Weighted clusters for a compass–Heisenberg-type model on the octahedral lattice, K = (1, 1), J = −0.1

Spins 1/2 with Pauli matrices σ = (X, Y, Z) sit on the infinite octahedral lattice (corner-sharing octahedra, as the anions of a cubic perovskite). Its 3D cell has three sites (A1, A2, B), and A2(−1,0,1) is A2 shifted by (−1,0,1) cells. Each cell's twelve bonds form two symmetry classes:
class 1, K₁ = 1: x-bonds A1–A2, A1–A2(−1,0,1); y-bonds A1–A2(−1,0,0), A1–A2(0,0,1) (making sheets)
class 2, K₂ = 1: x-bonds A1–B(0,1,0), A1–B(−1,1,0), A2–B, A2–B(0,0,−1); y-bonds A1–B, A1–B(−1,0,0), A2–B(0,1,0), A2–B(0,1,−1) (making a connected net)
H = Σ K σᵞᵢσᵞⱼ + J Σ σᵢ·σⱼ counts each bond once, with J = −0.1. Here γ is the bond's own axis. Bound the ground-state energy per site, e.

Bounds are rounded outwards (lower ones down, upper ones up). Unless stated otherwise, gaps and percentages come from the printed numbers.

Let k₁, k₂ be the means of ⟨σᵞσᵞ⟩ over each class and c₁, c₂ those of ⟨σ·σ⟩ over each class. Then e = (4/3)k₁ + (8/3)k₂ − (2/15)c₁ − (4/15)c₂. A symmetry that permutes the bonds' axes permutes X, Y and Z with them, by a rotation that includes time reversal if the permutation is odd. One bond is diagonal in Bell states, with levels −0.7, −1.1, 0.9, 0.9. Term by term, e ≥ −4 × 1.1 = −4.4000.

Any state bounds e from above. These repeat a unit along the given cell vectors, perhaps with commuting or disjoint gates on top, so that interval arithmetic can evaluate them on the infinite lattice.
optimized unit | repeated by | e ≤
six unentangled spins | (1,0,0) (0,2,0) (0,0,1) | −1.8666
six spins with 24 commuting gates exp(−iθSᶻSᶻ), one a bond, in local axes | (1,0,0) (0,2,0) (0,0,1) | −1.9942
one 12-site cluster | (1,0,1) (1,0,−1) (0,2,1) | −1.9386
one 12-site cluster joined by three 4-site gates | (1,0,1) (1,0,−1) (0,2,1) | −1.9722

For Anderson's cluster bound, spread one cell's total couplings, 4 for k₁, 8 for k₂, −0.4 for c₁ and −0.8 for c₂, over the matching terms in a cluster, to make an operator W. Averaged over its symmetry copies, ⟨W⟩ = 3e in the ground state, so e ≥ λ/3 for its lowest eigenvalue λ. The weights can be tuned, and other terms added with weights that cancel over equivalent places, since neither changes that average. These are six of 50 clusters tried with tuned weights, each the best trade-off of bound and simplicity in its size range, except V, picked as a weaker contrast:
I, a class-2 square with one of its 18 neighbours: A1, B, A1(1,0,0), B(0,1,0), A2
II, a triangle with four of its 15 neighbours: A1, A2, B, A1(1,0,0), A2(0,0,1), B(0,1,0), A1(0,−1,0)
III, B with its eight neighbours: B, A1, A2, A1(1,0,0), A1(0,−1,0), A2(0,−1,0), A2(0,0,1), A1(1,−1,0), A2(0,−1,1)
IV, B with its eight neighbours and two further sites: B, A1, A2, A1(1,0,0), A1(0,−1,0), A2(0,−1,0), A2(0,0,1), A1(1,−1,0), A2(0,−1,1), B(0,1,0), B(0,−1,0)
V, A1 with its eight neighbours and two further sites: A1, A2, A2(−1,0,0), A2(0,0,1), A2(−1,0,1), A1(1,0,0), A1(−1,0,0), B, B(−1,0,0), B(0,1,0), B(−1,1,0)
VI, a class-1 square with two of its 18 neighbours and eight further sites: A1, A2, A1(1,0,0), A2(0,0,1), B, B(0,1,0), A1(0,1,0), A1(0,−1,0), A2(0,1,0), A2(0,−1,0), A1(1,1,0), A1(1,−1,0), A2(0,1,1), A2(0,−1,1)

The table has certified lower bounds on e, with the number of free weights in brackets. The gap is from a row's best bound to the best trial state's energy, relative to that energy's magnitude, 1.9942.
cluster | sites | bonds by class | equal weights | tuned weights | added pair terms | added four-site terms | gap | seconds
I | 5 | 2+6 | −2.3923 | −2.3144 (4) | −2.3087 (8) | −2.3069 (18) | 16% | 0.1
II | 7 | 4+9 | −2.2684 | −2.2206 (22) | −2.2140 (51) | not run | 11% | 0.7
III | 9 | 8+8 | −2.1728 | none free | −2.1376 (1) | −2.1304 (3) | 6.8% | 0.4
IV | 11 | 8+16 | −2.1652 | −2.1188 (2) | −2.1165 (5) | not run | 6.1% | 1
V | 11 | 8+16 | −2.1942 | −2.1430 (8) | −2.1266 (19) | not run | 6.6% | 2
VI | 14 | 12+16 | −2.1268 | −2.1101 (4) | −2.1052 (13) | not run | 5.6% | 19
On VI, tuned weights close 13% of the gap from −2.1268 and added pair terms 3.7%.

Number the sites of IV from 1 to 11. Each row's terms share its weight evenly.
for | terms | equal weight | mean in a ground state of that W | tuned weight
k₁ | 2–3, 2–7, 3–4, 4–7, 5–6, 5–9, 6–8, 8–9 | 4 | −0.578 | 4
k₂ | 1–2, 1–3, 1–4, 1–5, 1–6, 1–7, 1–8, 1–9 | 4 | −0.542 | 6.3
k₂ | 2–10, 3–10, 4–10, 5–11, 6–11, 7–10, 8–11, 9–11 | 4 | −0.598 | 1.7
c₁ | 2–3, 2–7, 3–4, 4–7, 5–6, 5–9, 6–8, 8–9 | −0.4 | −1.262 | −0.4
c₂ | 1–2, 1–3, 1–4, 1–5, 1–6, 1–7, 1–8, 1–9 | −0.4 | 0.101 | −1.2
c₂ | 2–10, 3–10, 4–10, 5–11, 6–11, 7–10, 8–11, 9–11 | −0.4 | 0.221 | 0.4
Equal weights let k₂ be −0.598 on 2–10 but −0.542 on the equivalent 1–2. Tuning gives these two terms the weights 0.21 and 0.79, and both means become −0.557 in a mixture of the tuned W's lowest states. With these rounded weights, interval Cholesky factorization proves W ≥ −6.3564, so e ≥ −2.1188.

That optimum still tells apart operators that the lattice makes equivalent. Added terms equalize the sets (a) and (b) in turn, each the best of up to four tried, using two of the three further free weights.
set | added terms | mean just before its turn | weight
(a) | X₂X₄, X₆X₉, Y₃Y₇, Y₅Y₈ | 0.508 | −0.3
(a) | X₃X₇, X₅X₈, Y₂Y₄, Y₆Y₉ | 0.531 | 0.3
(b) | Z₁Z₂, Z₁Z₃, Z₁Z₄, Z₁Z₅, Z₁Z₆, Z₁Z₇, Z₁Z₈, Z₁Z₉ | 0.128 | 0.7
(b) | Z₂Z₁₀, Z₃Z₁₀, Z₄Z₁₀, Z₅Z₁₁, Z₆Z₁₁, Z₇Z₁₀, Z₈Z₁₁, Z₉Z₁₁ | 0.121 | −0.7
The six earlier weights are now 4, 7.1, 0.9, −0.4, −1.4, 0.6. With this rounding, W ≥ −6.3496, so e ≥ −2.1166, a gain of 0.0022. With unrounded weights, the two steps bring 62% and 38% of the gain. The table's −2.1165 comes from a separate certificate, with all five free weights tuned to seven decimals.

The best lower bound is the table's entry for VI with added pair terms, whose certificate isn't printed. So −2.1052 ≤ e ≤ −1.9942, which is 0.1276 to 0.2386 below the unentangled state's −1.8666. Diagonalizing 12 sites with periods (1,1,1) (1,1,−1) (1,−1,1) gives an uncertified −1.2271, which the upper bound rules out for the infinite lattice.
uncertified mean | optimum of cluster VI | best trial state | difference × coefficient in e
k₁ | −0.5835 | −0.5248 | 0.0783
k₂ | −0.5512 | −0.5313 | 0.0531
c₁ | −1.2739 | −1.0226 | −0.0335
c₂ | 0.1021 | 0.0529 | 0.0131
The last column adds up to 0.1110, which is cluster VI's gap.

Retuning cluster IV, without added terms, at other values of J gives these bounds, beside its uncertified means:
J | e ≥ | k₁ | k₂ | c₁ | c₂
−0.7 | −3.1317 | −0.23 | −0.13 | 0.88 | 0.89
−0.5 | −2.4566 | −0.32 | −0.17 | 0.78 | 0.79
−0.3 | −1.9553 | −0.50 | −0.36 | 0.06 | 0.36
0.1 | −2.4287 | −0.61 | −0.54 | −1.43 | 0.09
0.3 | −2.7839 | −0.62 | −0.52 | −1.52 | 0.06
0.7 | −3.7843 | −0.50 | −0.38 | −1.35 | −0.45
Used as a trial state at another J, the original ground state has energy e + ((4/3)c₁ + (8/3)c₂)(J + 0.1), which can't be below that row's bound. Since e ≤ −1.9942, J = 0.3 gives (4/3)c₁ + (8/3)c₂ ≥ (−2.7839 + 1.9942)/0.4 ≥ −1.975 and J = −0.3 gives (4/3)c₁ + (8/3)c₂ ≤ (−1.9553 + 1.9942)/(−0.2) ≤ −0.194.